Moment hierarchy for the transverse-field Ising ferromagnet on the frustrated bilayer triangular lattice, J = (−1, −1, −0.2), h = 6

Spins 1/2 with Pauli matrices X, Y, Z sit on the infinite frustrated bilayer triangular lattice. Its 2D cell has two sites (A1, A2), and A1(1,0) is A1 shifted by (1,0) cells. Each cell's 13 bonds form three symmetry classes:
class 1, J₁ = −1: A1–A1(1,0), A1–A1(0,1), A1–A1(1,−1), A2–A2(1,0), A2–A2(0,1), A2–A2(1,−1) (in a layer, making separate nets)
class 2, J₂ = −1: A1–A2 (rungs, making dimers)
class 3, J₃ = −0.2: A1–A2(1,0), A1–A2(−1,0), A1–A2(0,1), A1–A2(0,−1), A1–A2(1,−1), A1–A2(−1,1) (diagonals between the layers, making a connected net)
H = Σ J ZᵢZⱼ − h Σ Xᵢ counts each bond once, with h = 6. Bound the ground-state energy per site, e.

Bounds and proved ranges are rounded outwards (lower ends down, upper ends up), and a tiny safety margin can shift even round values. Gaps and percentages come from the printed numbers.

Let z₁, z₂, z₃ be the means of ⟨ZZ⟩ over each class and x that of ⟨X⟩ over the sites. Then e = −3z₁ − 0.5 z₂ − 0.6 z₃ − 6x. Squares give a first bound. Products are symmetrized, so that anticommuting strings cancel, and a string outside H is bounded by ±1.
Call A1 site 0 and A1(1,0), A1(−1,0), A1(0,1), A1(0,−1), A1(1,−1), A1(−1,1), A2, A2(1,0), A2(−1,0), A2(0,1), A2(0,−1), A2(1,−1), A2(−1,1) sites 1 to 13, with T₁ = Z₀Z₁+Z₀Z₂+Z₀Z₃+Z₀Z₄+Z₀Z₅+Z₀Z₆, T₂ = Z₀Z₇, T₃ = Z₀Z₈+Z₀Z₉+Z₀Z₁₀+Z₀Z₁₁+Z₀Z₁₂+Z₀Z₁₃ and T₄ = X₀. For V = −1.23 + 0.09 T₁ + 0.1 T₂ + 0.03 T₃ + T₄,
  0 ≤ V² = 1.5129 − 0.2214 T₁ − 0.246 T₂ − 0.0738 T₃ − 2.46 T₄ + 0.0081 T₁² + 0.018 T₁T₂ + 0.0054 T₁T₃ + 0.18 T₁T₄ + 0.01 T₂² + 0.006 T₂T₃ + 0.2 T₂T₄ + 0.0009 T₃² + 0.06 T₃T₄ + T₄².
On average T₁ = 6z₁, T₂ = z₂, T₃ = 6z₃, T₄ = x, T₁² ≤ 24 + 12z₁, T₁T₂ = 6z₃, T₁T₃ ≤ 18 + 6z₂ + 12z₃, T₁T₄ = 0, T₂² = 1, T₂T₃ = 6z₁, T₂T₄ = 0, T₃² ≤ 24 + 12z₁, T₃T₄ = 0 and T₄² = 1, so −1.1844 z₁ − 0.2136 z₂ − 0.27 z₃ − 2.46 x ≥ −2.8361.
Multiplying by 100/41 gives e ≥ −6.91732 + R, with the remainder R = −0.11122 z₁ + 0.02098 z₂ + 0.05854 z₃ (rounded away from zero). Since z₁ ≤ 1, z₂ ≥ −1 and z₃ ≥ −1, R ≥ −0.19074. So e ≥ −7.1081.

Any state bounds e from above. These repeat a unit along the given cell vectors, perhaps with commuting or disjoint gates on top, so that interval arithmetic can evaluate them on the infinite lattice.
optimized unit | repeated by | e ≤
two unentangled spins | (1,0) (0,1) | −6.2951
two spins with 13 commuting gates exp(−iθSᶻSᶻ), one a bond, in local axes | (1,0) (0,1) | −6.3365
one 16-site cluster | (3,−2) (1,2) | −6.3209
one 16-site cluster joined by four 4-site gates | (2,0) (2,−4) | −6.3334

The matrix ⟨P†Q⟩ over any list of operators is positive semidefinite in every state. A ground state averaged over symmetries keeps its energy, so entries can be equated under translations and 24 point operations, and many vanish or coincide by spin symmetries and time reversal. Optimizing over the remaining entries, or moments, is a semidefinite program, whose dual certificate is verified in interval arithmetic. The list is centred on A1, with 1 included, and reach is the sum of an operator's sites' distances from the centre, in bonds. For example, with A1, A1(1,0), A2, A2(1,0) as sites 0 to 3, the matrix's real part includes
P \ Q | Z₀ | Z₁ | Z₂ | Z₃ | iY₀
Z₀ | 1 | z₁ | z₂ | z₃ | x
Z₁ | z₁ | 1 | z₃ | z₂ | 0
Z₂ | z₂ | z₃ | 1 | z₁ | 0
Z₃ | z₃ | z₂ | z₁ | 1 | 0
iY₀ | x | 0 | 0 | 0 | 1

rung | operators added (how many) | moments | e ≥ | relative gap to −6.3365 | uncertified z₁, z₂, z₃, x | seconds
1 | X, Y, Z to reach 1 (42); H's own bond strings to reach 1 (13) | 36 | −6.4688 | 2.1% | 0.45, 0.43, 0.41, 0.78 | <0.1
2 | X, Y, Z to reach 3 (222); H's own bond strings to reach 3 (127) | 307 | −6.3944 | 0.91% | 0.44, 0.45, 0.42, 0.76 | 0.9
3 | other Pauli strings on bonds to reach 1 (104) | 778 | −6.3680 | 0.50% | 0.43, 0.43, 0.40, 0.77 | 2
4 | X, Y, Z to reach 4 (366); other Pauli strings on bonds to reach 2 (440) | 1699 | −6.3555 | 0.30% | 0.42, 0.42, 0.40, 0.77 | 12

Starting from rung 3's −6.3680, each group of operators is either dropped or extended by one shell, and the extensions' gains were used to choose rung 4:
operators | e ≥ if dropped | next reach (how many) | moments | e ≥ if extended
X, Y, Z | −6.4143 | 4 (366) | 1056 | −6.3648
H's own bond strings | −6.3689 | 4 (187) | 950 | −6.3679
other Pauli strings on bonds | −6.3944 | 2 (440) | 1407 | −6.3584
Dropping X, Y, Z costs most, 0.0463 or 147% of that rung's gap. Of the extensions that were run, that of other Pauli strings on bonds gains most, 0.0096 or 30% of that rung's gap.

Rung 4 raises the −7.1081 worked out above to −6.3555, with a separate certificate that isn't printed. So −6.3555 ≤ e ≤ −6.3365, which is 0.0414 to 0.0604 below the unentangled state's −6.2951. Quantum Monte Carlo on 968 sites at temperature 1/10 gives an uncertified −6.3357 ± 0.0023, which is 0.0008 above the upper bound, but within its error of it. Minimizing and maximizing a mean under rung 3 and e ≤ −6.3365 bounds it too.
symmetry-averaged mean | rung 4, uncertified | best trial state | proved range
z₁ | 0.424 | 0.433 | 0.283 to 0.553
z₂ | 0.424 | 0.433 | 0.272 to 0.563
z₃ | 0.401 | 0.414 | not run
x | 0.772 | 0.762 | 0.679 to 0.865
ZZ on A1–A1(1,1) (2 steps) | 0.393 | not run | 0.228 to 0.536
ZZ on A1–A1(2,0) (2 steps) | 0.389 | not run | 0.220 to 0.534
ZZ on A1–A1(2,1) (3 steps) | 0.383 | not run | 0.209 to 0.531
ZZ on A1–A2(2,1) (3 steps) | 0.382 | not run | not run
ZZ on A1–A1(2,2) (4 steps) | 0.381 | not run | not run

At other values of h, rung 3 and a state with commuting gates, its repeating unit and angles chosen afresh for each row, give these bounds, beside the rung's uncertified means:
h | e ≥ | e ≤ | relative gap | z₁ | z₂ | z₃ | x | ZZ on A1–A1(1,1)
0 | −4.1001 | −4.0999 | 0.0049% | 1.00 | 1.00 | 1.00 | 0.00 | 1.00
2 | −4.3453 | −4.3443 | 0.023% | 0.94 | 0.94 | 0.94 | 0.25 | 0.94
4 | −5.0938 | −5.0830 | 0.21% | 0.75 | 0.75 | 0.75 | 0.50 | 0.75
8 | −8.1521 | −8.1380 | 0.17% | 0.11 | 0.11 | 0.06 | 0.97 | 0.04
10 | −10.1103 | −10.1058 | 0.045% | 0.07 | 0.07 | 0.03 | 0.99 | 0.01
14 | −14.0733 | −14.0720 | 0.0092% | 0.04 | 0.04 | 0.01 | 0.99 | 0.01